A wire network of seven cells at flux 1/10 per square

1 2 3 ·
· 4 5 ·
6 6 7 7

Equal digits mark the unit squares of one cell, and thin wires follow the cells' outlines. With f = 1/10 flux quanta per square, bound the lowest eigenvalue λ of (−i d/ds − a)², where a is the vector potential along a wire and junctions are Kirchhoff. In a superconductor, λ sets the Little–Parks shift of Tc.

Bounds are rounded outwards (lower ones down, upper ones up). Percentages come from the printed bounds.

From the picture's lower left corner, the junctions are at A(1, 3), B(2, 3), C(1, 2), D(2, 2), E(3, 2), F(1, 1), G(2, 1), H(3, 1), I(2, 0). A ring of length P whose flux is δ from an integer costs at least (2πδ/P)². Share out each wire's kinetic energy among rings:

cells enclosed | wires | P | flux | level | share | share×level ≥
1 | AC AC′ | 4 | 1/10 | π²/400 | 1/2 | 0.0123
3 | BD BE DE | 4 | 1/10 | π²/400 | 1/2 | 0.0123
6, 7 | FG FI GH HI | 10 | 2/5 | 4π²/625 | 1/2 | 0.0315
4, 5, 7 | CD CF DE EH FG GI HI | 10 | 2/5 | 4π²/625 | 1/4 | 0.0157
1, 2, 3, 5 | AB AC′ BE CD DG EH GH | 10 | 2/5 | 4π²/625 | 1/4 | 0.0157
1, 2, 4, 6 | AB AC′ BD CF DG FI GI | 12 | 1/2 | π²/144 | 1/4 | 0.0171
2, 3, 5, 7 | AB AC BE CD DG EH GI HI | 12 | 1/2 | π²/144 | 1/4 | 0.0171
2, 4, 5, 6 | AB AC BD CF DE EH FI GH GI | 12 | 1/2 | π²/144 | 1/4 | 0.0171

No wire's shares may exceed 1 in all, and each wire collects share×level from every ring through it. The phase θ is for later.

wire | cells beside it | ℓ | θ = 2πf∫x dy | share used | cost per probability
AB | 2 | 1 | 0 | 1 | 0.0157 + 0.0171 + 0.0171 + 0.0171 = 0.0670
AC | 1, 2 | 1 | −π/5 | 1 | 0.0123 + 0.0171 + 0.0171 = 0.0465
AC′ | 1 | 3 | 0 | 1 | 0.0123 + 0.0157 + 0.0171 = 0.0451
BD | 2, 3 | 1 | −2π/5 | 1 | 0.0123 + 0.0171 + 0.0171 = 0.0465
BE | 3 | 2 | −3π/5 | 1 | 0.0123 + 0.0157 + 0.0171 = 0.0451
CD | 2, 4 | 1 | 0 | 3/4 | 0.0157 + 0.0157 + 0.0171 = 0.0485
CF | 4 | 1 | −π/5 | 3/4 | 0.0157 + 0.0171 + 0.0171 = 0.0499
DE | 3, 5 | 1 | 0 | 1 | 0.0123 + 0.0157 + 0.0171 = 0.0451
DG | 4, 5 | 1 | −2π/5 | 3/4 | 0.0157 + 0.0171 + 0.0171 = 0.0499
EH | 5 | 1 | −3π/5 | 1 | 0.0157 + 0.0157 + 0.0171 + 0.0171 = 0.0656
FG | 4, 6 | 1 | 0 | 3/4 | 0.0315 + 0.0157 = 0.0472
FI | 6 | 4 | 0 | 1 | 0.0315 + 0.0171 + 0.0171 = 0.0657
GH | 5, 7 | 1 | 0 | 1 | 0.0315 + 0.0157 + 0.0171 = 0.0643
GI | 6, 7 | 1 | −2π/5 | 1 | 0.0157 + 0.0171 + 0.0171 + 0.0171 = 0.0670
HI | 7 | 4 | −4π/5 | 1 | 0.0315 + 0.0157 + 0.0171 = 0.0643

The cheapest wire bounds the whole, so λ ≥ 0.0451, set by AC′, BE and DE. From above, London's trial state has constant modulus. If its phase winds (0, 0, 0, 0, 0, 0, 0) times around the cells, its loop currents 2πj obey Kirchhoff's equations, with lengths as resistances and winding − flux as the source:

4j₁ − j₂ = −1/10
−j₁ + 4j₂ − j₃ − j₄ = −1/10
−j₂ + 4j₃ − j₅ = −1/10
−j₂ + 4j₄ − j₅ − j₆ = −1/10
−j₃ − j₄ + 4j₅ − j₇ = −1/10
−j₄ + 6j₆ − j₇ = −1/5
−j₅ − j₆ + 6j₇ = −1/5

Thus j ≈ (−0.0423, −0.0692, −0.0603, −0.0740, −0.0722, −0.0548, −0.0545), and Σj×(right side) ≈ 0.05366. Times 4π², over the total length 24, this gives λ ≤ 0.08827. The windings (0, 0, 0, 0, 0, 1, 0) give the next-lowest value, 0.2072.

Solving on each wire gives an exact count. The levels below k² number Σ⌊kℓ/π⌋ plus the negative pivots of the Hermitian matrix with diagonal Σ cot kℓ and off-diagonals −Σexp(iθ)/sin kℓ.

Here every kℓ is below π, so only the pivots count.

k | pivots, A to I | count
0.2935 | 7.44, 6.52, 7.26, 8.83, 5.34, 4.64, 7.31, 1.96, 0.0015 | 0
0.2936 | 7.44, 6.51, 7.25, 8.83, 5.34, 4.64, 7.30, 1.96, −0.0038 | 1

The count gives 0.086142 ≤ λ ≤ 0.086201. The rings reach 52% of that upper bound, and London's exceeds it by 2.4%.

The three methods at this and other fields:

flux f | rings' bound, best shares | λ | London's bound | windings
1/16 | 0.0200 | 0.0341 to 0.0342 | 0.0345 | (0, 0, 0, 0, 0, 0, 0)
1/10 | 0.0483 | 0.086142 to 0.086201 | 0.0883 | (0, 0, 0, 0, 0, 0, 0)
1/8 | 0.0706 | 0.131 to 0.132 | 0.138 | (0, 0, 0, 0, 0, 0, 0)
3/16 | 0.0956 | 0.224 to 0.225 | 0.272 | (0, 0, 0, 0, 0, 1, 0)
1/4 | 0.159 | 0.233 to 0.234 | 0.365 | (0, 0, 0, 0, 0, 1, 1)
3/8 | 0.0986 | 0.180 to 0.181 | 0.369 | (0, 1, 0, 0, 0, 1, 1)
1/2 | 0.0818 | 0.122 to 0.123 | 0.355 | (0, 1, 0, 0, 1, 1, 1)